Four neutrons in the 0i13/2 shell with a Gaussian force: bounds on the lowest I = 12 level

Four neutrons occupy one j = 13/2 orbit, a finite basis of 14 states, as in the simplest model of ¹⁸⁶Pb on a ¹⁸²Pb core. In MeV,
H = −2 n₀ − 1.74 n₂ − 1.31 n₄ − 0.91 n₆ − 0.63 n₈ − 0.43 n₁₀ − 0.24 n₁₂,
where n_J counts the pairs of angular momentum J = 0, 2, …, 12. The pair energies come, scaled and rounded, from an attraction ∝ exp(−r²/μ²) that acts only in even partial waves, with μ = 2 in units of the oscillator length. Bound E, the lowest of the four levels with total spin I = 12.

Bounds are rounded outwards (lower ones down, upper ones up), and the certificate's collected terms down. Gaps and percentages come from the printed numbers.

⟨H⟩ depends only on the mean n_J ≥ 0, so minimizing it under any conditions that every state obeys bounds E from below. There are 4·3/2 = 6 pairs, so E ≥ 6·(−2) = −12. Written as a sum over pairs, I² fixes X = 6 n₂ + 20 n₄ + 42 n₆ + 72 n₈ + 110 n₁₀ + 156 n₁₂ at I(I + 1) + 4·2·j(j + 1) = 156 + 390 = 546. These sum rules give −5.84, at n₀ = 5/2 and n₁₂ = 7/2.

The square of the rank-k multipole operator (k = 2, …, 13) can't be negative. Recoupled into pairs, it is G_k = 4 + 2 Σ R_k(J) n_J ≥ 0, with R_k(J) = −14{13/2 13/2 J; 13/2 13/2 k} (a 6j symbol). With v particles unpaired (the seniority), the quasi-spin Casimir gives n₀ = (4 − v)(12 − v)/28. The levels divide into 1 with v = 2 and 3 with v = 4, so n₀ ≤ 5/7.

Of these 13 inequalities the minimum violates seven. Each step imposes the violated one that raises the bound most. Only the closest runners-up are named, and bounds come from the unrounded minima.
1. G₃ = 4 − (48620 n₀ + 31603 n₂ + 2105 n₄ − 19994 n₆ − 16654 n₈ + 10725 n₁₀ + 17303 n₁₂)/24310 is −3.49 there. Imposing G₃ ≥ 0 gives E ≥ −4.98, at n₀ ≈ 1.47, n₆ ≈ 1.41 and n₁₂ ≈ 3.12. In its place, G₅ (which was −3.8) would give −5.37, n₀ ≤ 5/7 would give −5.49 and G₁₃ (which was −1.0) would give −5.54.
2. Imposing n₀ ≤ 5/7 gives E ≥ −4.95, at n₀ = 5/7, n₂ ≈ 0.981, n₆ ≈ 1.15 and n₁₂ = 3.152. In its place, G₅ (which was −1.4) would give −4.95, G₇ (which was −0.47) would give −4.97 and G₁₁ (which was −0.10) would give −4.97.
3. G₅ = 4 − (184756 n₀ + 39083 n₂ − 81415 n₄ − 2886 n₆ + 64614 n₈ − 60159 n₁₀ + 73931 n₁₂)/92378 is −0.330 there. Imposing G₅ ≥ 0 gives E ≥ −4.94, at n₀ = 5/7, n₂ ≈ 0.8318, n₄ ≈ 0.3235, n₆ ≈ 0.9632 and n₁₂ ≈ 3.167.
Now all 13 hold. For a certificate, subtract the conditions with rounded multipliers, collect terms, and give all 6 pairs the lowest coefficient:
H ≥ H − 0.233 G₃ − 0.0186 (5/7 − n₀) − 0.0149 G₅ − 0.00912 (X − 546)
≥ 3.974 − 1.486 n₀ − 1.486 n₂ − 1.486 n₄ − 1.486 n₆ − 1.436 n₈ − 1.341 n₁₀ − 1.485 n₁₂
≥ 3.974 − 6·1.486 ≥ −4.95. The unrounded certificate, which isn't printed, proves the stronger −4.94.
Leaving out one group at a time, the linear program falls to −5.49 without the odd-rank G_k and to −4.95 without seniority, and can spare the even-rank G_k.

Trial states in this sector bound E from above. The one of seniority 2, with n_J ≈ 0.71, 0.30, 0.26, 0.56, 0.93, 1.20, 2.03, gives E ≤ −4.39. One of greatest G₂, with n_J ≈ 0.61, 0.15, 0.70, 0.68, 0.69, 0.91, 2.26, gives E ≤ −4.38. The best I = 12 vector in 15 determinants (6 ms), with n_J ≈ 0.69, 0.24, 0.44, 0.61, 0.81, 1.04, 2.16, gives E ≤ −4.41. The best vector's excess of 0.54 MeV over −4.95 comes from the certificate's terms (multiplier times value in the unrounded state), led by 0.233·1.33 for G₃ (57%), 0.145·1.04 for n₁₀ (28%), 0.05·0.809 for n₈ (7%) and 0.0149·1.31 for G₅ (4%). The other 4% is rounding and smaller terms.

For O of the form a†a†a† (T1) or a†a†a (T2), the three-body terms of O†O + OO† ≥ 0 cancel, which leaves 34 matrix conditions on the n_J, of size ≤ 7. Step 3 violates ten, above all T2 at rank 7/2. That one implies −72 n₀ + 5 n₂ + 121 n₄ + 50 n₆ + 4 n₈ + 146 n₁₀ − 57 n₁₂ ≥ 0, where step 3 has −140, and this cut alone gives −4.92. With all 34, a minimum (uncertified) has n_J ≈ 0.71, 0.35, 0.82, 0.50, 0.30, 0.69, 2.62.
conditions | E ≥ | gap | time
sum rules | −5.84 | 81% | <1 ms
linear program | −4.94 | 30% | 1 ms
+ T1 | −4.94 | 30% | 20 ms
+ T2 | −4.69 | 16% | 60 ms
Gaps to the upper bound are shares of the 1.76 MeV spread of the pair energies. So −4.69 ≤ E ≤ −4.41 MeV, with the lower bound from the T2 row, whose own certificate isn't printed.

Nearby spins have these numbers of levels, two lower bounds and upper bound.
I | levels | linear program | + T1, T2 | E ≤
8 | 6 | −5.71 | −5.52 | −5.08
9 | 3 | −5.52 | −5.30 | −4.71
10 | 5 | −5.36 | −5.15 | −4.90
11 | 3 | −5.14 | −4.89 | −4.60
12 | 4 | −4.94 | −4.69 | −4.41
13 | 2 | −4.68 | −4.39 | −3.92
14 | 3 | −4.43 | −4.11 | −3.79
15 | 1 | −4.16 | −3.82 | −3.17
A further trial vector, of unrestricted spin, puts the ground state at or below −6.24. Run on all 19 possible spins, listed or not, the linear program leaves I = 0 or 2 for it, the least bound among the rest being −6.22 at I = 3. Adding T1 and T2 proves that I = 0, the least bound among the rest being −6.22 at I = 3, where only the linear program was run.